# A lower bound from local energies: 6 electrons in 5 orbitals of BCl at 2.50 Å

BCl, with its nuclei 2.50 Å apart along z. We keep 6 electrons in 5 atom-centred combinations of RHF/cc-pVDZ orbitals, and freeze the other 16. They are 1 = p(B→Cl), 2 = sp(Cl→B), 3 = px(Cl), 4 = py(Cl), 5 = px(B). Only the Coulomb integrals (pp|qq) and the larger exchange integrals (pq|pq) are kept, and the mean field of the others is included in h.

H = Σ h_pq E_pq + ½ Σ (pq|rs) (E_pq E_rs − δ_qr E_ps), where E_pq = a†_p↑ a_q↑ + a†_p↓ a_q↓. It is defined by these rounded integrals, in units of 5 millihartree, with h_pq = h_qp and (pq|rs) = (qp|rs) = (rs|pq). Any others are zero.
h11 = −306, h22 = −554, h33 = −523, h44 = −519, h55 = −268, h12 = −24, h35 = −6
(11|11) = 102, (11|22) = 56, (11|33) = 45, (11|44) = 46, (11|55) = 88, (22|22) = 116, (22|33) = 95, (22|44) = 95, (22|55) = 46, (33|33) = 104, (33|44) = 91, (33|55) = 40, (44|44) = 101, (44|55) = 40, (55|55) = 96
(15|15) = 6, (23|23) = 7, (24|24) = 7, (34|34) = 6

Proved bounds are rounded outwards, and the gaps between them come from the printed numbers. Means, estimates and other approximate numbers below are rounded one at a time, so a list of them can miss its exact total in the last digit, and one that shows as zero may just be small. The bounds and gains that are used to compare choices come from unrounded coefficients, so a proof with rounded ones can differ from them. Choices that are combined are tuned again together, so their gains do not simply add.

The aim is to bound the lowest energy E with three up and three down electrons from below, using only a guess at the sizes of the ground state's amplitudes.

## A trial state

For an upper bound use a Gutzwiller state ψ. Start from the determinant with these molecular orbitals, given as unnormalized combinations of orbitals 1 to 5:
two electrons in each of (1, 2, 0, 0, 0), (0, 0, 10, 0, 1) and (0, 0, 0, 1, 0)
Expand it in occupations of the original orbitals, and multiply each term by g_p for every doubly occupied p, with g = (0.7, 0.7, 0.8, 1, 0.8).
Let z1 be the number of electrons in orbital 1 minus one, m1 its up electrons minus its down electrons, and so on. Summing exactly over the determinants of ψ gives, after rounding,
⟨z⟩ ≈ (−0.45, 0.45, 0.97, 1.00, −0.97)
⟨z²⟩ ≈ (0.51, 0.51, 0.97, 1.00, 0.97)
The off-diagonal elements of h contribute −44.089 to its energy and the rest of H −1780.052, both rounded up, so E ≤ −1824.14.

## One square for each pair of determinants

Choose any positive number u_I for each determinant I. If H connects I and J by the element t, take the vector v = u_J |I⟩ ± u_I |J⟩, with the sign of t. The nonnegative operator |t| v v†/(u_I u_J) has that same element, and has |t| u_J/u_I and |t| u_I/u_J on its diagonal. Subtracting one of these for every such pair leaves a diagonal operator, with the values
e_I = H_II − Σ_J |H_IJ| u_J/u_I, summed over J ≠ I.
So E is at least the lowest of these local energies, which is Barta's inequality. The off-diagonal elements of H are the h_pq, for an electron that moves between p and q, and the exchange integrals (pq|pq), for two opposite spins that change places or a pair that moves. Measure the local energies from −1787, the lowest H_II, and write a determinant by what each orbital holds.

Taking every u = 1 gives Gershgorin's bound.

The lowest local energies are those of these determinants, and of any with the same sum:
|02220⟩: 0 − 2·24 − 2·6 = −60
|022↑↓⟩: 3 − 2·24 − 6 = −51
|02↑2↓⟩: 4 − 2·24 − 2·6 = −56
So E ≥ −1787 − 60 = −1847. The mean local energy, weighted by u², is about 156.32.
That mean is the energy of u itself when the signs are ignored, so no choice of u can give a bound above it.

## Improving the guess

Raising u for a determinant raises its own local energy and lowers its neighbours'. So u should grow where the local energy is lowest. Take u to be a product of factors g^f, like a Jastrow factor, where each f is a simple function of the occupations. These are the families to try:
- each orbital's charge: z1, z2, z3, z4, z5
- Gutzwiller factors: z1², z2², z3², z4², z5²
- spins across the strong hops: m1 m2
- charges across the strong hops: z1 z2
- both ends of a strong hop charged: z1² z2²
- other pairs of charges: z1 z4, z1 z5, z2 z3, z2 z4, z3 z4
- other coupled spins: m1 m5, m2 m3, m2 m4, m3 m4, m3 m5
A family is promising if it accounts for much of the variation in the local energy. So each round shows the share of its variance, weighted by u², that a least-squares fit gains from the family. But the bound depends only on the lowest local energies, so a family helps only if it tells those determinants from their neighbours. The last column is the lowest local energy with that family added, when all the g are tuned to make it highest (computed, not proved). We take the best by that column, for up to four rounds. After each choice we tune the g with a preference for values near 1, round them, and then adjust them in steps of 0.01 to raise the bound. That preference, as well as the rounding, can leave the bound below the value in the table.

## Round 1

| family | share of the variance | lowest local energy |
| --- | --- | --- |
| each orbital's charge | 91% | −50.4 |
| Gutzwiller factors | 14% | −56.2 |
| spins across the strong hops | 1% | −58.0 |
| charges across the strong hops | 0% | −58.0 |
| both ends of a strong hop charged | 1% | −58.0 |
| other pairs of charges | 61% | −46.2 |
| other coupled spins | 10% | −58.2 |

Take other pairs of charges. Tuning, rounding and adjusting the g gives
u = 0.85^(z1 z4) · 0.49^(z1 z5) · 1.38^(z2 z3) · 1.41^(z2 z4) · 4.93^(z3 z4)

The lowest local energies are those of these determinants, and of any with the same sum, where the ratios are shown rounded:
|02220⟩: 0 − 48·0.8915 − 12·0.3000 ≈ −46.39
|↑↓220⟩: 4 − 24·1.1217 − 24·0.8915 − 12·0.2028 ≈ −46.75
|02↑2↓⟩: 4 − 48·0.6028 − 6·3.3337 − 6·0.3000 ≈ −46.74
So E ≥ −1787 − 46.76 = −1833.76. The mean local energy, weighted by u², is about 42.22.

## Round 2

| family | share of the variance | lowest local energy |
| --- | --- | --- |
| each orbital's charge | 30% | −45.4 |
| Gutzwiller factors | 35% | −38.6 |
| spins across the strong hops | 2% | −39.7 |
| charges across the strong hops | 0% | −39.8 |
| both ends of a strong hop charged | 3% | −39.7 |
| other coupled spins | 30% | −45.4 |

Take Gutzwiller factors. Tuning, rounding and adjusting the g gives
u = 0.73^(z1 z4) · 0.3^(z1 z5) · 1.89^(z2 z3) · 2.49^(z2 z4) · 3.98^(z3 z4) · 0.77^(z1²) · 0.91^(z2²) · 1.63^(z3²) · 0.88^(z5²)

The lowest local energies are those of these determinants, and of any with the same sum, where the ratios are shown rounded:
|↑22↓0⟩: 1 − 24·1.492 − 12·0.369 ≈ −39.24
|↑↓220⟩: 4 − 24·1.3552 − 24·0.3623 − 12·0.1752 ≈ −39.32
|02↑2↓⟩: 4 − 48·0.4184 − 6·3.2370 − 6·0.6356 ≈ −39.32
So E ≥ −1787 − 39.33 = −1826.33. The mean local energy, weighted by u², is about 20.15.

## Round 3

| family | share of the variance | lowest local energy |
| --- | --- | --- |
| each orbital's charge | 1% | −38.6 |
| spins across the strong hops | 1% | −38.6 |
| charges across the strong hops | 2% | −38.5 |
| both ends of a strong hop charged | 0% | −38.6 |
| other coupled spins | 1% | −38.6 |

None of these beats the previous table's best by more than 2 millihartree, so stop.

## Where the slack is

The bound is about 2.19 below the upper bound. In ψ the squares account for 1.57 of that, and local energies above the lowest for 0.62. A perfect u would give about −1824.89 (computed, not proved), which is the lowest energy if every off-diagonal element of H is made negative. The rest of the way to E is the price of ignoring the signs, which can't all be favourable around every loop of moves.

## Result

So −1826.33 ≤ E ≤ −1824.14 is proved for this Hamiltonian. The window is 2.19 wide (about 11 millihartree). Diagonalizing in floating point gives E ≈ −1824.88, which isn't part of the proof.

# The same method for one C=S bond and one C–C π bond of thioacrolein

Thioacrolein (C₃H₄S, SMILES C=CC=S, with its heavy atoms numbered from the left). Bond lengths in Å: C1–C2 1.34; C3–S 1.63. We keep 6 electrons in 6 atom-centred combinations of RHF/6-31G orbitals, and freeze the other 32. They are 1 = sp(C3→S), 2 = sp(S→C3), 3 = p(C1), 4 = p(C2), 5 = p(C3), 6 = p(S). Only the Coulomb integrals (pp|qq) and the larger exchange integrals (pq|pq) are kept, and the mean field of the others is included in h. Off-diagonal elements of h that are smaller than 20 millihartree are dropped.

H = Σ h_pq E_pq + ½ Σ (pq|rs) (E_pq E_rs − δ_qr E_ps), where E_pq = a†_p↑ a_q↑ + a†_p↓ a_q↓. It is defined by these rounded integrals, in units of 10 millihartree, with h_pq = h_qp and (pq|rs) = (qp|rs) = (rs|pq). Any others are zero.
h11 = −248, h22 = −207, h33 = −136, h44 = −171, h55 = −215, h66 = −182, h12 = −44, h34 = −15, h45 = −13, h56 = −11
(11|11) = 81, (11|22) = 45, (11|33) = 19, (11|44) = 30, (11|55) = 62, (11|66) = 33, (22|22) = 59, (22|33) = 14, (22|44) = 21, (22|55) = 34, (22|66) = 46, (33|33) = 61, (33|44) = 33, (33|55) = 20, (33|66) = 13, (44|44) = 63, (44|55) = 32, (44|66) = 18, (55|55) = 63, (55|66) = 28, (66|66) = 48
(15|15) = 7, (26|26) = 5

The aim is to bound the lowest energy E with three up and three down electrons from below, using only a guess at the sizes of the ground state's amplitudes.

## A trial state

For an upper bound use a Gutzwiller state ψ. Start from the determinant with these molecular orbitals, given as unnormalized combinations of orbitals 1 to 6:
two electrons in each of (10, 9, 0, 0, 0, 0), (0, 0, 20, 15, 6, −1) and (0, 0, −3, 1, 9, 20)
Expand it in occupations of the original orbitals, and multiply each term by g_p for every doubly occupied p, with g = (0.85, 0.9, 0.45, 0.9, 0.8, 0.4).
Summing exactly over the determinants of ψ gives, after rounding,
⟨z⟩ ≈ (0.07, −0.07, −0.02, −0.03, −0.17, 0.22)
⟨z²⟩ ≈ (0.44, 0.44, 0.29, 0.33, 0.34, 0.32)
The off-diagonal elements of h contribute −139.45 to its energy and the rest of H −690.42, both rounded up, so E ≤ −829.87.

## One square for each pair of determinants

The off-diagonal elements of H are the h_pq, for an electron that moves between p and q, and the exchange integrals (pq|pq), for two opposite spins that change places or a pair that moves. Measure the local energies from −723, the lowest H_II, and write a determinant by what each orbital holds.

Taking every u = 1 gives Gershgorin's bound.

The lowest local energies are those of these determinants, and of any with the same sum:
|↑↓↑↓↑↓⟩: 0 − 2·44 − 2·15 − 2·13 − 2·11 = −166
|20↑↓02⟩: 10 − 2·44 − 2·15 − 2·11 − 13 − 7 − 5 = −155
|↑↓↓↑↓↑⟩: 12 − 2·44 − 2·15 − 2·13 − 2·11 − 7 − 5 = −166
So E ≥ −723 − 166 = −889. The mean local energy, weighted by u², is about −47.77.

## Improving the guess

Take u to be a product of factors g^f, like a Jastrow factor, where each f is a simple function of the occupations. These are the families to try:
- each orbital's charge: z1, z2, z3, z4, z5, z6
- Gutzwiller factors: z1², z2², z3², z4², z5², z6²
- spins across the strong hops: m1 m2, m3 m4
- charges across the strong hops: z1 z2, z3 z4
- both ends of a strong hop charged: z1² z2², z3² z4²
- other pairs of charges: z1 z4, z1 z5, z1 z6, z2 z5, z2 z6, z4 z5
- other coupled spins: m1 m5, m2 m6, m4 m5, m5 m6
The last column is the lowest local energy with that family added, when all the g are tuned to make it highest (computed, not proved).

## Round 1

| family | share of the variance | lowest local energy |
| --- | --- | --- |
| each orbital's charge | 6% | −166.0 |
| Gutzwiller factors | 19% | −154.0 |
| spins across the strong hops | 28% | −151.5 |
| charges across the strong hops | 33% | −156.9 |
| both ends of a strong hop charged | 5% | −156.3 |
| other pairs of charges | 17% | −157.7 |
| other coupled spins | 6% | −154.3 |

Take spins across the strong hops. Tuning, rounding and adjusting the g gives
u = 0.74^(m3 m4)

The lowest local energies are those of these determinants, and of any with the same sum, where the ratios are shown rounded:
|↑↓↑↓↑↓⟩: 0 − 110·1.00 − 56·0.74 ≈ −151.44
|↑↓↓↑↓↑⟩: 12 − 122·1.00 − 56·0.74 ≈ −151.44
|200202⟩: 37 − 148·1.0000 − 30·1.3514 ≈ −151.54
So E ≥ −723 − 151.55 = −874.55. The mean local energy, weighted by u², is about −52.51.

## Round 2

| family | share of the variance | lowest local energy |
| --- | --- | --- |
| each orbital's charge | 6% | −145.7 |
| Gutzwiller factors | 10% | −145.9 |
| charges across the strong hops | 37% | −136.9 |
| both ends of a strong hop charged | 2% | −141.9 |
| other pairs of charges | 15% | −131.7 |
| other coupled spins | 3% | −147.5 |

Take other pairs of charges. Tuning, rounding and adjusting the g gives
u = 0.85^(m1 m2) · 0.61^(m3 m4) · 0.97^(z1 z4) · 1.37^(z1 z5) · 1.58^(z1 z6) · 1.53^(z2 z5) · 1.33^(z2 z6) · 0.95^(z4 z5)

The lowest local energies are those of these determinants, and of any with the same sum, where the ratios are shown rounded:
|20↑↓↑↓⟩: 29 − 88·1.1765 − 11·1.3267 − 15·0.6289 − 13·0.6956 − 15·0.5917 − 11·0.7537 − 13·0.5927 ≈ −132.47
|200202⟩: 37 − 88·0.914 − 30·1.606 − 26·0.877 − 22·0.716 − 7·0.164 − 5·0.171 ≈ −132.17
|2020↑↓⟩: 53 − 88·1.14118 − 30·1.59016 − 13·1.08328 − 11·1.26038 − 11·0.79341 ≈ −131.80
So E ≥ −723 − 132.48 = −855.48. The mean local energy, weighted by u², is about −59.66.

## Round 3

| family | share of the variance | lowest local energy |
| --- | --- | --- |
| each orbital's charge | 6% | −130.7 |
| Gutzwiller factors | 13% | −122.8 |
| charges across the strong hops | 40% | −128.1 |
| both ends of a strong hop charged | 11% | −128.1 |
| other coupled spins | 5% | −120.7 |

Take other coupled spins. Tuning, rounding and adjusting the g gives
u = 0.86^(m1 m2) · 0.7^(m3 m4) · 0.98^(z1 z4) · 1.41^(z1 z5) · 1.61^(z1 z6) · 1.67^(z2 z5) · 1.47^(z2 z6) · 0.83^(z4 z5) · 1.01^(m1 m5) · 1.01^(m2 m6) · 0.83^(m4 m5) · 0.82^(m5 m6)

The lowest local energies are those of these determinants, and of any with the same sum, where the ratios are shown rounded:
|↑↓↑↓↑↓⟩: 0 − 88·0.84305 − 30·0.58100 − 26·0.56832 − 22·0.66719 ≈ −121.07
|20↑↓↑↓⟩: 29 − 44·1.18616 − 44·1.13988 − 11·0.88287 − 15·0.59286 − 13·0.66625 − 15·0.56938 − 13·0.49453 − 11·0.52467 ≈ −121.35
|20↑↓↓↑⟩: 29 − 44·1.1862 − 44·1.1399 − 11·1.2816 − 15·0.8606 − 15·0.8265 − 11·0.7616 ≈ −121.13
So E ≥ −723 − 121.36 = −844.36. The mean local energy, weighted by u², is about −58.78.

## Round 4

| family | share of the variance | lowest local energy |
| --- | --- | --- |
| each orbital's charge | 6% | −118.9 |
| Gutzwiller factors | 10% | −117.4 |
| charges across the strong hops | 35% | −118.9 |
| both ends of a strong hop charged | 10% | −118.9 |

Take Gutzwiller factors. Tuning, rounding and adjusting the g gives
u = 0.47^(m1 m2) · 0.63^(m3 m4) · 0.97^(z1 z4) · 1.4^(z1 z5) · 1.64^(z1 z6) · 1.6^(z2 z5) · 1.42^(z2 z6) · 0.75^(z4 z5) · 1.02^(m1 m5) · 1.03^(m2 m6) · 0.87^(m4 m5) · 0.8^(m5 m6) · 1.37^(z1²) · 1.37^(z2²) · 1.37^(z3²) · 0.82^(z4²) · 0.89^(z5²) · 1.16^(z6²)

The lowest local energies are those of these determinants, and of any with the same sum, where the ratios are shown rounded:
|↑↓↑↓↑↓⟩: 0 − 88·0.83966 − 30·0.61574 − 22·0.68394 − 26·0.41830 ≈ −118.28
|↑↓↓↑↑↓⟩: 0 − 88·0.83966 − 30·0.81350 − 22·0.90361 ≈ −118.17
|↑↓↓↓↑↑⟩: 5 − 88·0.8908 − 26·1.6468 − 5·0.3452 ≈ −117.93
So E ≥ −723 − 118.29 = −841.29. The mean local energy, weighted by u², is about −65.56.

## Where the slack is

The bound is about 11.42 below the upper bound. In ψ the squares account for 6.19 of that, and local energies above the lowest for 5.22. Rounding accounts for the remaining 0.01. A perfect u would give about −831.64 (computed, not proved), which is the lowest energy if every off-diagonal element of H is made negative. The rest of the way to E is the price of ignoring the signs, which can't all be favourable around every loop of moves.

## Result

So −841.29 ≤ E ≤ −829.87 is proved for this Hamiltonian. The window is 11.42 wide (about 114 millihartree). Diagonalizing in floating point gives E ≈ −831.63, which isn't part of the proof.